Bose–Hubbard model on the face-centred cubic lattice at filling 2

Each site of the infinite face-centred cubic lattice holds any number of bosons, n = b†b. A site has 12 neighbours.
H = −Σ_⟨ij⟩ K_ij + Σ u_i, with K_ij = b_i†b_j + h.c. and u = 100n(n − 1).
Bound e, the lowest energy per site at mean density ⟨n⟩ = 2.

Bounds and percentage ranges are rounded outwards (lower ends down, upper ends up). Gaps and other percentages come from the printed numbers.

Anderson's bound writes H as a sum of overlapping cluster Hamiltonians h, each at least its lowest level. A chemical potential handles the density: replacing u by v = u − 220n shifts e by −440. Each h conserves N = Σ n, so small N can be diagonalized (levels at or near the minimum are rounded down, to certified floors). For the tail of large N, h is bounded by a sum of one-site floors, since ±K_ij ≤ n_i + n_j.
A bond has h = −K₁₂ + (1/12)(v₁ + v₂). On |2, 2⟩, |3, 1⟩, |4, 0⟩ (symmetrized) it is [−40, −2√3, 0; −2√3, −70/3, −2; 0, −2, 80/3]. For N = 0…4 the lowest levels are 0, −19.333, −36.903, −40.418, −40.6937. For whole n the floor is (25/3)n² − (83/3)n ≥ 10n − 42 on each end, so h ≥ 10N − 84, which is at least −34 from N = 5 on. So e ≥ 440 + 6 × (−40.6937) ≥ 195.837.

For the star of bonds around a site, let h be 0.81u − 238n at the centre, plus the mean of 0.19u − 43n − 6K over its 12 neighbours. For N = 0…29 the lowest levels are 0, −238.013, −314.083, −317.848, −321.585, −325.294, −328.974, −332.624, −336.244, −339.833, −343.391, −346.916, −350.407, −353.862, −357.28, −358.059, −358.776, −359.433, −360.03, −360.567, −361.044, −361.458, −361.81, −362.095, −362.31, −362.45, −362.5079, −360.314, −358.018, −355.624, and none is below −353.139 from there to N = 36. For whole n the floor is 81n² − 325n ≥ 3n − 332 on the centre and (19/12)n² − (17/3)n ≥ 3n − 11.75 on each of 12 tips, so h ≥ 3N − 473, which is at least −362 from N = 37 on. The stars add up to H with u replaced by u − 281n, so e ≥ 562 − 362.5079 ≥ 199.492.

Trial states bound e from above. The best Gutzwiller product of one-site states that was found has n = 2. On-site energy 200 and hopping 0 give e ≤ 200.000. Products of clusters of 2 sites, holding 1/12 of the bonds, give 199.971. Those of 3 sites, holding 1/6 of the bonds, give 199.939. Those of 4 sites, holding 1/4 of the bonds, give 199.906. A pair gas starts from n = 2 everywhere, with energy 200. Exciting a bond to (|3, 1⟩ + |1, 3⟩)/√2 costs Δ = 200, with matrix element τ = 2√3. Let ψ be the square root of a distribution that excites disjoint bonds with weight y² each, y = 0.017. As ψ ≥ 0 and no off-diagonal element of H is positive, other hops can be dropped, and a bond that is excited with probability w adds at most w(Δ − 2τ/y). The monomer–dimer recursion gives w ≥ 0.0002870. With 6 bonds per site that adds at most −0.357, so e ≤ 199.643.

In the table, a cluster's bonds first have equal weights within a class, each with its share of its ends. Then each u, n and bond gets its own weight. The chemical potential is optimized for every entry. Sectors up to the listed N are certified one by one, on symmetric states, which hold the lowest level by Perron–Frobenius. A 4-clique is four mutually bonded sites, and also counts as two triangles on one bond. An asterisk means that the tail's floor is reached, so a higher N could do better. The stars worked out above go to a higher N than their row, and prove more. Gaps from the reweighted bounds to 199.643 are relative to T = 0.702, the size of the retained hopping energy in the pair gas.
clusters | sites | N ≤ | states in the largest sector | e ≥ (equal) | e ≥ (reweighted) | gap | seconds
bonds | 2 | 24 | 13 | 195.838 | 195.838 | 542% | 0.08
triangles | 3 | 9 | 12 | 197.543 | 197.543 | 299% | 0.06
4-cliques | 4 | 12 | 34 | 198.240 | 198.240 | 200% | 0.08
two triangles on one bond | 4, 4, 4 | 12 | 140 | 198.142 | 198.240 | 200% | 0.9
stars | 13 | 35 | 62458 | 199.285 | 199.491* | 22% | 110

For the stars, leaving the weights of n or of u unoptimized gives 199.313 or 199.285. With all weights free, also making equivalent sites agree on every P(n) up to n = 5 adds nothing visible. Thus, from the stars worked out above, 199.492 ≤ e ≤ 199.643, and the Gutzwiller bound is too high by 50% to 73% of T.

With the hopping scaled by s, using reweighted 4-cliques:
s | e ≥ | Gutzwiller e ≤ | its largest |⟨b⟩|
1/4 | 199.905 | 200.000 | 0
1/2 | 199.601 | 200.000 | 0
3/4 | 199.057 | 200.000 | 0
5/4 | 197.120 | 200.000 | 0
3/2 | 195.672 | 200.000 | 0
2 | 191.745 | 199.146 | 0.65
As e is concave in s, the true hopping energy at s = 1 is at least (191.745 − 199.643)/1 = −7.898 and at most (199.643 − 199.905)/0.75 < −0.349.